Building the Kantorovich potential of four electrons on 7 sites of a square lattice

A finite lattice model has four electrons, at most one per site. The sites are A (1,0), B (2,0), C (3,0), D (0,1), E (1,1), F (3,1), G (1,2):

    A B C
  D E   F
    G

The Coulomb pair energy 36/r is rounded to w = 36, 25, 18, 16, 13, 12, 11 at squared distances r² = 1, 2, 4, 5, 8, 9, 10. The mean occupations are ρ = A 0.7, B 0.9, C 0.7, D 0.4, E 0.5, F 0.5, G 0.3. A plan is a mixture of configurations (lists of occupied sites) with these means, and V is the least mean repulsion of any plan. No quantum state with these occupations has less.

The pair energies are
   B  C  D  E  F  G
A 36 18 25 36 16 18
B    36 16 25 25 16
C       11 16 36 13
D          36 12 25
E             18 36
F                16

Given any potential u on the sites, call a configuration's repulsion minus its sum of u its net energy. If c is the lowest of the 35 net energies, averaging gives V ≥ c + Σ u_i ρ_i. Start from the Hartree potential Σ_{j≠i} w_ij ρ_j, rounded: u = A 86, B 87, C 79, D 71, E 93, F 78, G 72. The lowest are ACDG, ACFG, BDFG, with c = 110 − 86 − 79 − 71 − 72 = −198, so V ≥ −198 + 329.3 = 131.3.

If every lowest configuration has at most k electrons in a set S, but ρ(S) > k, raising u on S by δ gains δ(ρ(S) − k), until a fuller configuration ties. Each step scans many sets for an S with a large gain. It lists the configurations that are lowest, then one that ties with them soonest and its present net energy.
1. S = BC has ρ = 1.6 but gets 1 from ACDG, ACFG, BDFG. BCDG has 2 there, at 117 − 87 − 79 − 71 − 72 = −192, so δ = 6. Now u = (86, 93, 85, 71, 93, 78, 72), c = −204, V ≥ 134.9.
2. S = ABCE has ρ = 2.8 but gets at most 2 from ACDG, ACFG, BCDG, BDFG. ACEF has 3 there, at 140 − 86 − 85 − 93 − 78 = −202, so δ = 2. Now u = (88, 95, 87, 71, 95, 78, 72), c = −208, V ≥ 136.5.
3. S = AB has ρ = 1.6 but gets 1 from ACDG, ACEF, ACFG, BCDE, BCDG. ABFG has 2 there, at 127 − 88 − 95 − 78 − 72 = −206, so δ = 2. Now u = (90, 97, 87, 71, 95, 78, 72), c = −210, V ≥ 137.7.
4. S = BCF has ρ = 2.1 but gets at most 2 from ABFG, ACDG, ACEF, ACFG, BCDE, BCDG. BCEF has 3 there, at 156 − 97 − 87 − 95 − 78 = −201, so δ = 9. Now u = (90, 106, 96, 71, 95, 87, 72), c = −228, V ≥ 138.6.
5. S = ABE has ρ = 2.1 but gets at most 2 from ABFG, ACEF, ACFG, BCDE, BCDG, BCEF. ABEF has 3 there, at 156 − 90 − 106 − 95 − 87 = −222, so δ = 6. Now u = (96, 112, 96, 71, 101, 87, 72), c = −240, V ≥ 139.2.
6. S = ABCDF has ρ = 3.2 but gets 3 from ABEF, ABFG, ACEF, BCDE, BCEF. ABDF has 4 there, at 130 − 96 − 112 − 71 − 87 = −236, so δ = 4. Now u = (100, 116, 100, 75, 101, 91, 72), c = −252, V ≥ 140.
7. S = ABC has ρ = 2.3 but gets 2 from ABDF, ABEF, ABFG, ACEF, BCDE, BCEF. ABCG has 3 there, at 137 − 100 − 116 − 100 − 72 = −251, so δ = 1. Now u = (101, 117, 101, 75, 101, 91, 72), c = −254, V ≥ 140.3.

The lowest configurations can now be mixed into ρ, and such a plan attains the bound:
probability | configuration | repulsion | sum of u
0.3 | ABCG | 36 + 18 + 18 + 36 + 16 + 13 = 137 | 391
0.2 | ABDF | 36 + 25 + 16 + 16 + 25 + 12 = 130 | 384
0.2 | BCDE | 36 + 16 + 25 + 11 + 16 + 36 = 140 | 394
0.1 | ABEF | 36 + 36 + 16 + 25 + 25 + 18 = 156 | 410
0.1 | ACEF | 18 + 36 + 16 + 16 + 36 + 18 = 140 | 394
0.1 | BCEF | 36 + 25 + 25 + 16 + 36 + 18 = 156 | 410
Hence V = 0.3·137 + 0.2·130 + 0.2·140 + 0.1·156 + 0.1·140 + 0.1·156 = 140.3, which is 24.35 below the mean field, Σ_{i<j} w_ij ρ_i ρ_j = 164.65. Relative to that 24.35, the gap was 37% initially, 16% after step 2, 7.0% after step 4 and 1.2% after step 6.

Other starting points would have given:
trial potential | u, rounded | lowest | V ≥ | gap
zero | 0, 0, 0, 0, 0, 0, 0 | ACDG, BDFG | 110 | 124%
the Fermi–Amaldi potential, 3/4 of Σ_{j≠i} w_ij ρ_j | 65, 65, 59, 53, 70, 58, 54 | ACDG | 125.7 | 60%
the potential of ρ less the one unit of charge nearest the site (its own first) | 76, 83, 69, 51, 75, 60, 49 | ABFG | 137.8 | 10%